The best order of 6 unequal parallel dipoles in a linear harmonic trap

6 classical particles move on the x axis: 3 of kind A (moment q = 1, trap energy 0.5x²), 1 of kind B (moment q = 3, trap energy 1.5x²) and 2 of kind C (moment q = 6, trap energy 3x²). A pair at distance r adds qq′/r³. Find the order in the ground state, and enclose its energy E₀.

Bounds, including the cost of other orders, are rounded outwards (lower ones down, upper ones up), and the closest rival's energy down and its slack up. Percentages come from the printed bounds.

Clusters first. Write each trap energy as kx²/2. The k total 18, so Lagrange's identity bounds the trap energy below by Σ_pairs kk′r²/36, and each pair can be minimized alone.
pair | number | energy | best r | minimum
AA | 3 | (1/36)r² + 1/r³ | 2.221 | 0.2283
AB | 3 | (1/12)r² + 3/r³ | 2.221 | 0.6849
AC | 6 | (1/6)r² + 6/r³ | 2.221 | 1.3698
BC | 2 | (1/2)r² + 18/r³ | 2.221 | 4.1094
CC | 1 | r² + 36/r³ | 2.221 | 8.2188
So E₀ ≥ 27.39. The sum of a triple's three such pair energies has the minimum (certified as below) AAA 0.904 (×1), ABA 1.876 (×3), ACA 3.269 (×6), ACB 7.003 (×6), ACC 12.500 (×3), BCC 20.736 (×1). Each pair lies in 4 triples, and dividing the total by 4 gives E₀ ≥ 31.60. The 15 clusters of 4, divided by 6, give 36.23. The 6 clusters of 5, divided by 4, give 40.87.

In a fixed order each pair energy is convex in x′ − x, so it lies above its tangent at trial positions, a constant force 3qq′/r⁴. The particles then decouple. With G the net force on one from the others, minimizing kx²/2 − Gx gives E ≥ E_trial − Σ (kx − G)²/(2k) for that whole order. Take AACCBA at −3.54, −2.53, −1.17, 0.55, 2.12, 3.42. For each later particle, a row gives the distance, the pair energy and the force on that particle.
A₁ | 1.01, 0.9706, 2.883 | 2.37, 0.4507, 0.571 | 4.09, 0.0877, 0.064 | 5.66, 0.0165, 0.009 | 6.96, 0.003, 0.001
A₂ | 1.36, 2.3853, 5.262 | 3.08, 0.2054, 0.2 | 4.65, 0.0298, 0.019 | 5.95, 0.0047, 0.002
C₃ | 1.72, 7.0748, 12.34 | 3.29, 0.5055, 0.461 | 4.59, 0.062, 0.041
C₄ | 1.57, 4.6513, 8.888 | 2.87, 0.2538, 0.265
B₅ | 1.3, 1.3655, 3.151
particle | G | kx | slack
A₁ | −3.528 | −3.54 | 7.2×10⁻⁵
A₂ | −2.6 | −2.53 | 0.0025
C₃ | −7.009 | −7.02 | 1.0×10⁻⁵
C₄ | 3.451 | 3.3 | 0.0019
B₅ | 6.226 | 6.36 | 0.0030
A₆ | 3.46 | 3.42 | 0.00080
The rows' pair energies sum to 1.5285 + 2.6252 + 7.6423 + 4.9051 + 1.3655, and the trap adds 27.0703. The minimum for AACCBA is therefore in [45.1286, 45.1370].

trial for AACCBA | lower | upper | gap/E₀
equal spacing 1.4 from −3.7, matched to the equilibrium | −4 | 49 | 117%
equilibrium rounded to 0.1 | 42.0 | 45.4 | 7.5%
equilibrium rounded to 0.01 | 45.1286 | 45.1370 | 0.019%
equilibrium rounded to 0.001 | 45.13619 | 45.13651 | 0.00071%
Measured from the final upper bound, the cluster bounds leave 39%, 30%, 20% and 9.5%.

The closest rival, AABCCA, taken at −3.78, −2.8, −1.67, −0.16, 1.57, 3.14, has the unbalanced forces −0.055, 0.11, 0.09, −0.387, 0.236, −0.005, so it can't go below its energy less its slack, 46.135 − 0.027 = 46.108. Certifying all 30 orders (up to reflection) at their equilibria, in interval arithmetic, took 0.05 s. The table has the lowest 14 and the highest two.
rank | order | spacings | E, at least
1 | AACCBA | 1.01, 1.36, 1.72, 1.57, 1.30 | 45.13648
2 | AABCCA | 0.98, 1.13, 1.50, 1.74, 1.57 | 46.134
3 | AAACCB | 0.97, 0.87, 1.25, 1.71, 1.65 | 46.97
4 | AACCAB | 1.01, 1.36, 1.71, 1.23, 1.09 | 47.12
5 | AACBCA | 1.00, 1.35, 1.46, 1.47, 1.56 | 47.17
6 | ABACCA | 1.28, 1.03, 1.19, 1.73, 1.57 | 47.37
7 | ABCACA | 1.30, 1.55, 1.16, 1.18, 1.55 | 47.66
8 | AACACB | 1.00, 1.35, 1.16, 1.16, 1.63 | 48.26
9 | ACACAB | 1.55, 1.17, 1.16, 1.22, 1.08 | 49.71
10 | AAABCC | 0.96, 0.85, 1.03, 1.46, 1.76 | 49.93
11 | AABCAC | 0.98, 1.12, 1.49, 1.17, 1.19 | 50.02
12 | AAACBC | 0.97, 0.86, 1.24, 1.44, 1.49 | 50.03
13 | ACCAAB | 1.56, 1.72, 1.16, 0.78, 1.04 | 50.08
14 | ACABCA | 1.54, 1.14, 0.96, 1.44, 1.55 | 50.39
29 | CAABAC | 1.11, 0.71, 0.91, 0.94, 1.14 | 61.08
30 | CAAABC | 1.10, 0.70, 0.69, 0.90, 1.43 | 62.41
The first equilibrium's energy is at most 45.13649. So 45.13648 ≤ E₀ ≤ 45.13649, and the ground state is AACCBA. Any inequivalent order costs at least 0.99 more, about 2.2% of E₀.